Six protons and six neutrons in the 0f7/2 shell with an attraction in J = 6 pairs alone: bounds on the lowest I = 7, T = 0 level

Six protons and six neutrons occupy one j = 7/2 orbit, a finite basis of 16 states. In MeV,
H = −n₆,
where n_J counts the pairs of angular momentum J = 0, …, 7 (isospin 1 for even J, 0 for odd). The lowest level thus has as many J = 6 pairs as its quantum numbers permit. Bound E, the lowest of the two levels with total spin I = 7 and isospin T = 0.

After allowing for any numerical error, bounds are rounded outwards (lower ones down, upper ones up). Gaps and percentages come from the printed numbers.

⟨H⟩ depends only on the mean n_J ≥ 0, so minimizing it under any conditions that every state obeys bounds E from below. There are 12·11/2 = 66 pairs, so E ≥ 66·(−1) = −66. Written as a sum over pairs, T² fixes Y = n₀ + n₂ + n₄ + n₆ at T(T + 1)/2 + 3·12·10/8 = 45. Likewise I² fixes X = 2 n₁ + 6 n₂ + 12 n₃ + 20 n₄ + 30 n₅ + 42 n₆ + 56 n₇ at I(I + 1) + 12·10·j(j + 1) = 56 + 1890 = 1946. These sum rules give −45.000, at n₁ = 98/5, n₃ = 7/5 and n₆ = 45.

The square of the rank-k multipole operator (k = 2, …, 7) can't be negative. Recoupled into pairs, it is G_k = 12 + 2 Σ R_k(J) n_J ≥ 0, with R_k(J) = −8(−1)^J{7/2 7/2 J; 7/2 7/2 k} (a 6j symbol). The isovector one (k ≥ 1) is G′_k = 36 + 2 (Σ_(J even) − 3 Σ_(J odd)) R_k(J) n_J ≥ 0. The four holes form pairs too. In a channel of w = 2J + 1 (singlet) or 3(2J + 1) (triplet) states, reordering the operators counts h_J = n_J + w(1 − 2·12/16) ≥ 0 of them, so n₀ ≥ 3/2, n₁ ≥ 3/2, n₂ ≥ 15/2, n₃ ≥ 7/2, n₄ ≥ 27/2, n₅ ≥ 11/2, n₆ ≥ 39/2 and n₇ ≥ 15/2. The SO(5) quasi-spin Casimir gives n₀ = [(12 − v)(10 − v)/4 + t(t + 1)]/8 at seniority v and reduced isospin t. State counting allows (v, t) = (4, 0), so n₀ = 3/2.

Of these 22 inequalities the minimum violates 13. Each step imposes the violated one that raises the bound most. Only the closest runners-up are named.
1. Imposing n₄ ≥ 27/2 gives E ≥ −31.500, at n₃ = 277/18, n₄ = 27/2, n₅ = 101/18 and n₆ = 63/2. In its place, n₇ ≥ 15/2 would give −35.691, G₃ (which was −58) would give −35.809 and n₂ ≥ 15/2 would give −37.500.
2. Imposing n₂ ≥ 15/2 gives E ≥ −24.000, at n₂ = 15/2, n₃ = 7/18, n₄ = 27/2, n₅ = 371/18 and n₆ = 24. In its place, n₇ ≥ 15/2 would give −29.262, n₀ ≥ 3/2 would give −30.000 and G₅ (which was −4.2) would give −31.199.
3. Imposing n₀ ≥ 3/2 gives E ≥ −22.500, at n₀ = 3/2, n₂ = 15/2, n₄ = 27/2, n₅ = 245/13, n₆ = 45/2 and n₇ = 28/13. In its place, n₁ ≥ 3/2 would give no gain.
4. Imposing n₁ ≥ 3/2 gains nothing, but moves the minimum to n₀ = 3/2, n₁ = 3/2, n₂ = 15/2, n₄ = 27/2, n₅ = 409/26, n₆ = 45/2 and n₇ = 49/13.
5. Imposing n₃ ≥ 7/2 gains nothing, but moves the minimum to n₀ = 3/2, n₁ = 3/2, n₂ = 15/2, n₃ = 7/2, n₄ = 27/2, n₅ = 255/26, n₆ = 45/2 and n₇ = 161/26.
6. Imposing n₇ ≥ 15/2 gains nothing, but moves the minimum to n₀ = 3/2, n₁ = 3/2, n₂ = 15/2, n₃ = 97/18, n₄ = 27/2, n₅ = 119/18, n₆ = 45/2 and n₇ = 15/2.
Now all 22 hold, and n₃ ≥ 7/2 is no longer tight. The linear program's multipliers give a certificate, in which no term after the first is negative in this sector. Using Σ n_J = 66,
H = −22.5 + h₄ + h₂ + h₀ − (Y − 45) ≥ −22.5.
Leaving out one group at a time, the linear program falls to −24.482 without the hole pairs, and can spare seniority, the G′_k, the even-rank G_k or the odd-rank G_k.

Trial states in this sector bound E from above. The best I = 7, T = 0 vector in 20 determinants (60 ms), with n_J ≈ 1.50, 1.84, 8.55, 4.36, 13.95, 5.79, 21.00, 9.00, gives E ≤ −20.999. (A state of greatest G₂ does as well, to three decimals.) The best vector's excess of 1.501 MeV over −22.500 comes from the certificate's terms (multiplier times value in the unrounded state), led by 1·1.05 for h₂ (70%) and 1·0.446 for h₄ (30%).

For O of the form a†a†a† (T1) or a†a†a (T2), the three-body terms of O†O + OO† ≥ 0 cancel, which leaves 37 matrix conditions on the n_J, of size ≤ 8. Another minimum of the linear program violates seven, above all T2 at rank 3/2 and isospin 1/2. With all 37, a minimum (uncertified) has n_J ≈ 1.50, 1.64, 7.50, 5.15, 13.51, 6.70, 22.49, 7.50.
conditions | E ≥ | gap | time
sum rules | −45.000 | 2400% | <1 ms
linear program | −22.500 | 150% | 3 ms
+ T1 | −22.500 | 150% | 20 ms
+ T2 | −22.491 | 149% | 70 ms
Gaps to the upper bound are shares of the 1 MeV spread of the pair energies. So −22.491 ≤ E ≤ −20.999 MeV, with the lower bound from the T2 row, whose own certificate isn't printed.

Nearby spins have these numbers of levels, two lower bounds and upper bound.
I | levels | linear program | + T1, T2 | E ≤
3 | 2 | −22.310 | −21.985 | −20.999
4 | 5 | −22.500 | −22.161 | −21.693
5 | 2 | −22.500 | −22.324 | −20.999
6 | 5 | −22.500 | −22.408 | −21.979
7 | 2 | −22.500 | −22.491 | −20.999
8 | 3 | −22.500 | −22.500 | −21.791
9 | 1 | −22.500 | −22.500 | −20.999
10 | 2 | −22.500 | −22.500 | −22.499
The lowest T = 0 level lies at or below −22.499. Run on all 11 possible spins, listed or not, the linear program leaves 4 ≤ I ≤ 12 for it, the least bound among the rest being −22.310 at I = 3. Adding T1 and T2 leaves 8 ≤ I ≤ 12, the least bound among the rest being −22.491 at I = 7.